A two-dimensional donor in a disc with a magnetic field: hypervirial bounds

In effective atomic units, H = ½(−i∇ + A)² − 1/r acts in the 2D continuum region r < 6, with ψ = 0 at r = 6. The vector potential A_φ = 0.025r describes a uniform field B = 0.05. States go as e^(imφ). Use moments of the density to locate E, the second level with m = −1, and its force on the wall at r = R = 6, meaning −∂E/∂R at fixed potential. Levels are counted within that sector.

Bounds, including intermediate ones, are rounded outwards (lower ones down, upper ones up). Gaps come from the printed numbers.

Here ½(m/r + A_φ)² = 0.5/r² − 0.025 + 0.0003125r². With r = 6x and e = 72E, u = √r × (radial function) obeys −u″ + Qu = eu, where Q = (3/4)/x² − 12/x − 9/5 + (81/100)x². Let ∫u² dx = 1 and w = u′(1)². For g(0) = 0, the commutator with g∂ + ∂g gives ⟨Dg⟩ = g(1)w, where Dg = ½g‴ + 2(e − Q)g′ − Q′g. So
  g = x: w = 2e + 12⟨1/x⟩ + 18/5 − (81/25)⟨x²⟩
  g = x²: w = 4e⟨x⟩ − (3/2)⟨1/x⟩ + 36 + (36/5)⟨x⟩ − (243/50)⟨x³⟩
  g = x³: w = 6e⟨x²⟩ + 60⟨x⟩ + (54/5)⟨x²⟩ − (162/25)⟨x⁴⟩
  g = x⁴: w = 8e⟨x³⟩ + (15/2)⟨x⟩ + 84⟨x²⟩ + (72/5)⟨x³⟩ − (81/10)⟨x⁵⟩
  g = x⁵: w = 10e⟨x⁴⟩ + 24⟨x²⟩ + 108⟨x³⟩ + 18⟨x⁴⟩ − (243/25)⟨x⁶⟩
  g = x⁶: w = 12e⟨x⁵⟩ + (105/2)⟨x³⟩ + 132⟨x⁴⟩ + (108/5)⟨x⁵⟩ − (567/50)⟨x⁷⟩
  g = x⁷: w = 14e⟨x⁶⟩ + 96⟨x⁴⟩ + 156⟨x⁵⟩ + (126/5)⟨x⁶⟩ − (324/25)⟨x⁸⟩
  g = x⁸: w = 16e⟨x⁷⟩ + (315/2)⟨x⁵⟩ + 180⟨x⁶⟩ + (144/5)⟨x⁷⟩ − (729/50)⟨x⁹⟩
If Dg > 0 inside and g(1) ≤ 0, the two sides have opposite signs, so no level has that e. Dg is linear in e, so checking two energies excludes all between. The windows below are placed knowing the levels, from local-energy bounds.

g = x − 30x² + 177x³ − 416x⁴ + 474x⁵ − 265x⁶ + 59x⁷ has g(1) = 0 and
  x·Dg = e(2x − 120x² + 1062x³ − 3328x⁴ + 4740x⁵ − 3180x⁶ + 826x⁷) + 57 − (5382/5)x + 7284x² − (541491/25)x³ + (314349/10)x⁴ − (548274/25)x⁵ + (34248/5)x⁶ − (78012/25)x⁷ + (30051/10)x⁸ − (19116/25)x⁹.
At e = −7 that is 57 − (5452/5)x + 8124x² − (727341/25)x³ + (547309/10)x⁴ − (1377774/25)x⁵ + (145548/5)x⁶ − (222562/25)x⁷ + (30051/10)x⁸ − (19116/25)x⁹, which stays above 0.086 on 0 < x < 1, coming closest near x = 0.50.
At e = −5 that is 57 − (5432/5)x + 7884x² − (674241/25)x³ + (480749/10)x⁴ − (1140774/25)x⁵ + (113748/5)x⁶ − (181262/25)x⁷ + (30051/10)x⁸ − (19116/25)x⁹, which stays above 0.91 on 0 < x < 1, coming closest near x = 0.55.
This excludes −7 ≤ e ≤ −5.

g = x + 6x² − 198x³ + 1023x⁴ − 2243x⁵ + 2467x⁶ − 1351x⁷ + 295x⁸ has g(1) = 0 and
  x·Dg = e(2x + 24x² − 1188x³ + 8184x⁴ − 22430x⁵ + 29604x⁶ − 18914x⁷ + 4720x⁸) + 3 + (1098/5)x − (41643/10)x² + (748959/25)x³ − (4901223/50)x⁴ + (3921426/25)x⁵ − (596463/5)x⁶ + (1021419/25)x⁷ − (973989/50)x⁸ + (437724/25)x⁹ − (43011/10)x¹⁰.
At e = 1 that is 3 + (1108/5)x − (41403/10)x² + (719259/25)x³ − (4492023/50)x⁴ + (3360676/25)x⁵ − (448443/5)x⁶ + (548569/25)x⁷ − (737989/50)x⁸ + (437724/25)x⁹ − (43011/10)x¹⁰, which stays above 1.1 on 0 < x < 1, coming closest near x = 0.56.
At e = 5 that is 3 + (1148/5)x − (40443/10)x² + (600459/25)x³ − (2855223/50)x⁴ + (1117676/25)x⁵ + (143637/5)x⁶ − (1342831/25)x⁷ + (206011/50)x⁸ + (437724/25)x⁹ − (43011/10)x¹⁰, which stays above 0.55 on 0 < x < 1, coming closest near x = 0.83.
This excludes 1 ≤ e ≤ 5.

g = −x² − 30x³ + 426x⁴ − 2090x⁵ + 5230x⁶ − 7425x⁷ + 6065x⁸ − 2663x⁹ + 488x¹⁰ has g(1) = 0 and
  x·Dg = e(−4x² − 180x³ + 3408x⁴ − 20900x⁵ + 62760x⁶ − 103950x⁷ + 97040x⁸ − 47934x⁹ + 9760x¹⁰) + 3/2 − 36x + (6939/5)x² − 14700x³ + (2749713/50)x⁴ − (299328/5)x⁵ − (935451/10)x⁶ + (1428924/5)x⁷ − (1293981/5)x⁸ + (606054/5)x⁹ − (708597/10)x¹⁰ + (215703/5)x¹¹ − (217404/25)x¹².
At e = 30 that is 3/2 − 36x + (6339/5)x² − 20100x³ + (7861713/50)x⁴ − (3434328/5)x⁵ + (17892549/10)x⁶ − (14163576/5)x⁷ + (13262019/5)x⁸ − (6584046/5)x⁹ + (2219403/10)x¹⁰ + (215703/5)x¹¹ − (217404/25)x¹², which stays above 0.32 on 0 < x < 1, coming closest near x = 0.18.
At e = 35 that is 3/2 − 36x + (6239/5)x² − 21000x³ + (8713713/50)x⁴ − (3956828/5)x⁵ + (21030549/10)x⁶ − (16762326/5)x⁷ + (15688019/5)x⁸ − (7782396/5)x⁹ + (2707403/10)x¹⁰ + (215703/5)x¹¹ − (217404/25)x¹², which stays above 0.17 on 0 < x < 1, coming closest near x = 0.43.
This excludes 30 ≤ e ≤ 35.

Local-energy bounds show that the second level is the only one between e = 5 and 30, with the next Δ ≈ 50.4 higher. For each degree of g, linear programs extend chains of excluded windows inwards from those two values until the steps become small, each aimed part of the way to the known level and checked exactly. On what is left, any g with g(1) = 1 puts w between the extremes of Dg.
degree | new windows | e ≥ | e ≤ | gap/Δ | w ≥ | w ≤ | seconds
4 | 0 | 5 | 30 | 0.50 | 45 | 102 | 0.06
6 | 0 | 5 | 30 | 0.50 | 45 | 99 | 0.09
8 | 3 | 9 | 30 | 0.42 | 54 | 98 | 0.2
10 | 11 | 11.0 | 15.2 | 0.083 | 58.2 | 66.9 | 0.4
12 | 23 | 14.16 | 14.67 | 0.010 | 64.8 | 65.9 | 0.9
14 | 4 | 14.24 | 14.65 | 0.0081 | 64.97 | 65.82 | 0.4
16 | 7 | 14.39 | 14.59 | 0.0040 | 65.28 | 65.69 | 0.6
The best of these give 0.1998 ≤ E ≤ 0.2027, and the force w/(2R³) = w/432 lies between 0.15111 and 0.15207.

The eigenfunction has e ≈ 14.54, ⟨1/x⟩ ≈ 2.838, ⟨x⟩ ≈ 0.5367 and ⟨x²⟩ ≈ 0.3531 (uncertified), so the first relation reads w ≈ 29.08 + 34.06 + 3.60 − 1.14 ≈ 65.6.